Moment hierarchy for the spin-1/2 Heisenberg model on a 1/9-depleted square lattice, J = (0.6, −1, 1)

Spins 1/2 sit on an infinite square lattice with 1/9 of its sites removed. Its 2D cell has eight sites (A1 to A4, B1 to B4), and B1(1,0) is B1 shifted by (1,0) cells. Each cell's 14 bonds form three symmetry classes:
class 1, J₁ = 0.6: A1–B1(1,0), A1–B2, A2–B2(0,1), A2–B3(1,0), A3–B1, A3–B4, A4–B3, A4–B4(0,1) (making octagons)
class 2, J₂ = −1: B1–B3, B2–B4 (making dimers)
class 3, J₃ = 1: A1–A2, A1–A3, A2–A4, A3–A4 (making squares)
H = Σ J Sᵢ·Sⱼ counts each bond once, with ħ = 1. Bound the ground-state energy per site, e.

Bounds and proved ranges are rounded outwards (lower ends down, upper ends up). Gaps and percentages come from the printed numbers.

Let c₁, c₂, c₃ be the means of ⟨S·S⟩ over each class. Then e = 0.6 c₁ − 0.25 c₂ + 0.5 c₃. Squares give a first bound. Their four-spin terms cancel by S×S = iS, and an unbonded pair is given its extreme S·S.
Let S be A1's spin, and L₁ the sum over B1(1,0), B2 and L₃ the sum over A2, A3. For U = −2.7 S − 0.5 L₁ − 0.4 L₃ + iS×(L₁ + 0.8 L₃) and V = 1.4 + S·(L₁ + 0.8 L₃),
  0 ≤ U†·U + V² = 7.4275 + 8.9 S·L₁ + 7.44 S·L₃ + L₁² + 1.6 L₁·L₃ + 0.64 L₃².
On average S·L₁ = 2c₁, S·L₃ = 2c₃, L₁² ≤ 2, L₁·L₃ ≤ 1 and L₃² ≤ 2, so 17.8 c₁ + 14.88 c₃ ≥ −12.3075.
Multiplying by 0.0336 gives e ≥ −0.41354 + R, with the remainder R = 0.00192 c₁ − 0.25 c₂ + 0.00004 c₃ (rounded away from zero). Since c₁ ≥ −3/4, c₂ ≤ 1/4 and c₃ ≥ −3/4, R ≥ −0.06397. So e ≥ −0.4776.

Any state bounds e from above. These repeat a unit along the given cell vectors, perhaps with commuting or disjoint gates on top, so that interval arithmetic can evaluate them on the infinite lattice.
optimized unit | repeated by | e ≤
16 unentangled spins | (1,1) (1,−1) | −0.2459
16 spins with 28 commuting gates exp(−iθSᶻSᶻ), one a bond, in local axes | (1,1) (1,−1) | −0.3499
one 16-site cluster | (1,1) (1,−1) | −0.3488
one 16-site cluster joined by three 4-site gates | (1,1) (1,−1) | −0.3627

The matrix ⟨P†Q⟩ over any list of operators is positive semidefinite in every state. A ground state averaged over symmetries keeps its energy, so entries can be equated under translations and 8 point operations, and many vanish or coincide by spin symmetries and time reversal. Optimizing over the remaining entries, or moments, is a semidefinite program, whose dual certificate is verified in interval arithmetic. Lists are centred on A1 and B1, with 1 included, and reach is the sum of an operator's sites' distances from the centre, in bonds. For example, with A1, B2, A2 as sites 0 to 2, the matrix's real part, summed over components, includes
P \ Q | S₀ | S₁ | S₂ | iS₀×S₁ | iS₀×S₂
S₀ | 3/4 | c₁ | c₃ | −c₁ | −c₃
S₁ | c₁ | 3/4 | ⟨S₁·S₂⟩ | c₁ | 0
S₂ | c₃ | ⟨S₁·S₂⟩ | 3/4 | 0 | c₃
iS₀×S₁ | −c₁ | c₁ | 0 | 3/8 − (1/2)c₁ | (1/2)⟨S₁·S₂⟩
iS₀×S₂ | −c₃ | 0 | c₃ | (1/2)⟨S₁·S₂⟩ | 3/8 − (1/2)c₃

rung | operators added (how many at each centre) | moments | e ≥ | relative gap to −0.3627 | uncertified c₁, c₂, c₃ | seconds
1 | Sᵢ to reach 1 (5+4) | 8 | −0.7378 | 103% | −0.51, 0.37, −0.67 | <0.1
2 | Sᵢ to reach 4 (37+33) | 82 | −0.7378 | 103% | −0.51, 0.37, −0.67 | <0.1
3 | Sᵢ·Sⱼ on bonds to reach 7 (50+45) | 252 | −0.5125 | 41% | −0.43, 0.02, −0.50 | 0.1
4 | Sᵢ×Sⱼ on bonds to reach 5 (28+25) | 428 | −0.4041 | 11% | −0.32, 0.14, −0.36 | 0.2
5 | rank-2 SᵢSⱼ on bonds to reach 5 (28+25) | 428 | −0.4041 | 11% | −0.32, 0.14, −0.36 | 0.2
6 | products of spins two steps apart to reach 2 (39+27) | 879 | −0.3962 | 9.2% | −0.30, 0.15, −0.36 | 0.6
7 | three-spin products to reach 3 (64+44) | 1300 | −0.3839 | 5.8% | −0.30, 0.11, −0.35 | 1
8 | Sᵢ·Sⱼ on bonds to reach 11 (112+109); Sᵢ×Sⱼ on bonds to reach 9 (80+72); rank-2 SᵢSⱼ on bonds to reach 9 (80+72); products of spins two steps apart to reach 4 (105+90); three-spin products to reach 5 (108+80) | 4380 | −0.3812 | 5.1% | −0.29, 0.11, −0.35 | 28
Rank 2 is the symmetric traceless part of the tensor product, and pairs two steps apart get all three products. Three-spin products live on connected triples, as Sᵢ(Sⱼ·Sₖ) and Sᵢ·(Sⱼ×Sₖ). The levels of a three-arm star require c₁ + 2c₃ ≥ −1.25, but rungs 1, 2 and 3 have −1.85, −1.85 and −1.43. Rung 4 has −1.04.

Starting from rung 7's −0.3839, each group of operators is either dropped or extended by one shell, and the extensions' gains were used to choose rung 8:
operators | e ≥ if dropped | next reach (how many) | moments | e ≥ if extended
Sᵢ | −0.3853 | 5 (55+51) | 1620 | −0.3838
Sᵢ·Sⱼ on bonds | −0.3846 | 9 (80+72) | 1518 | −0.3837
Sᵢ×Sⱼ on bonds | −0.3860 | 7 (50+45) | 1645 | −0.3833
rank-2 SᵢSⱼ on bonds | −0.3839 | 7 (50+45) | 1645 | −0.3839
products of spins two steps apart | −0.3849 | 4 (105+90) | 1978 | −0.3826
three-spin products | −0.3962 | 4 (76+52) | 1494 | −0.3836
Dropping three-spin products costs most, 0.0123 or 58% of that rung's gap. Of the extensions that were run, that of products of spins two steps apart gains most, 0.0013 or 6.1% of that rung's gap. Adding Sᵢ·Sⱼ on bonds gained 0.2253 at first, but only 0.0007 of that is lost by dropping them now.

Rung 8 raises the −0.4776 worked out above to −0.3812, with a separate certificate that isn't printed. So −0.3812 ≤ e ≤ −0.3627, which is 0.1168 to 0.1353 below the unentangled state's −0.2459. Diagonalizing 16 sites with periods (1,1) (1,−1) gives an uncertified −0.3703. Minimizing and maximizing a mean under rung 7 and e ≤ −0.3627 bounds it too.
symmetry-averaged mean | rung 8, uncertified | best trial state | proved range
c₁ | −0.293 | −0.278 | −0.412 to −0.132
c₂ | 0.114 | 0.082 | −0.095 to 0.231
c₃ | −0.353 | −0.351 | −0.465 to −0.192
S·S on A1–A4 (2 steps) | 0.186 | not run | ≥ −0.022
S·S on A1–B4 (2 steps) | 0.078 | not run | −0.069 to 0.193
S·S on A1–B3 (3 steps) | −0.094 | not run | −0.278 to 0.150
S·S on A1–A4(1,0) (3 steps) | −0.117 | not run | not run
S·S on A1–B3(0,−1) (4 steps) | 0.151 | not run | not run

At other values of the spin S, rung 7 and a state with commuting gates, its repeating unit and angles chosen afresh for each row, give these bounds, beside the rung's uncertified means, all divided by S²:
S | e/S² ≥ | e/S² ≤ | relative gap | c₁ | c₂ | c₃ | S·S on A1–A4
1 | −1.2654 | −1.1572 | 9.4% | −0.94 | 0.47 | −1.17 | 0.78
3/2 | −1.1690 | −1.0948 | 6.8% | −0.85 | 0.46 | −1.08 | 0.79
2 | −1.1211 | −1.0656 | 5.2% | −0.81 | 0.46 | −1.04 | 0.80
5/2 | −1.0926 | −1.0486 | 4.2% | −0.79 | 0.46 | −1.01 | 0.81
3 | −1.0737 | −1.0375 | 3.5% | −0.77 | 0.47 | −0.99 | 0.81